A Landau-level droplet of five spin-polarized fermions at L = 36 with V₁ and V₃ repulsion: bounds from smaller clusters

Five spin-polarized fermions in the plane are restricted to one Landau level, with orbitals of angular momentum 0, 1, 2, … and total angular momentum L = 36, which leaves 427 states. A pair of relative angular momentum m (odd) has the energy V_m = 1 at m = 1, 0.25 at m = 3 and 0 beyond. Bound the least interaction energy E.

Bounds are rounded outwards (lower ones down, upper ones up). Gaps come from the printed numbers.

The energy is Σ V_m n_m, where n_m ≥ 0 is the mean number of pairs with that m, so conditions on the n_m bound it from below. The m of the 10 pairs sum to 5/2 times the part of L that isn't in the centre of mass, so Σ m n_m ≤ 5·36/2 = 90, a mean m ≤ 9. That allows n₅ = 10, so it gives only E ≥ 0.

The guiding-centre structure factor at wave number √x is a mean square. Averaged over directions, that says S(x) = 2.5 exp(x/2) + Σ n_m L_m(x) ≥ 0, with Laguerre's L_m. With the first term rounded up, that optimum has S(0.7) ≈ 3.55 + 10·(−0.573) ≈ −2.2. Imposing it at 19 points up to x = 5 moves the optimum to n₅ ≈ 6.65, n₇ ≈ 1.30 and n₁₉ ≈ 2.06, and gains nothing.

Clusters give another bound. Let e_k(M) be the least energy of k particles with angular momentum M. Any k of the five have the same energy per pair as the whole, and a mean internal M ≤ 36(k − 1)/4, so the lower convex hull of e_k over all M ≤ 36 bounds that energy. Only M near the mean are listed, but the hull also takes in the others, bounded by diagonalization or by the hull for k − 1.
k = 3, mean M ≤ 18: the bound on e₃(15) is already 0, so there is no gain.
k = 4, mean M ≤ 27: for M = 22 to 32, e₄ ≥ 0.2095, 0.2095, 0.2095, 0.2095, 0.0564, 0.0564, 0.0549, 0.0549, 0, 0, 0. The hull rests on M = 26 and 30, so E ≥ (10/6)·[(3/4)·0.0564 + (1/4)·0] ≥ 0.07.

From above, the best single configuration, in the orbitals 0, 7, 8, 10, 11, has n₁, n₃, …, n₁₅ ≈ 0.83, 2.06, 2.30, 1.13, 0.49, 0.40, 0.48, 0.79 and, from all its unrounded n_m, E ≤ 1.35. Diagonalization gives 0.03, 1.55, 2.79, 1.35, 0.85, 0.73, 0.73, 0.71 and E ≤ 0.42, with one unit of L in the centre of mass.
bound | largest matrix | E ≥ | gap/0.42 | time
pairs | 1 | 0.00 | 100% | –
pairs and S(x) | 1 | 0.00 | 100% | 10 ms
k = 3 | 44 | 0.00 | 100% | 20 ms
k = 4 | 206 | 0.07 | 83% | 50 ms

For L = 33 to 38, the best of these methods, rerun at each L, put E in [0.17, 0.66], [0.12, 0.57], [0.08, 0.42], [0.07, 0.42], [0.05, 0.35], [0.03, 0.35].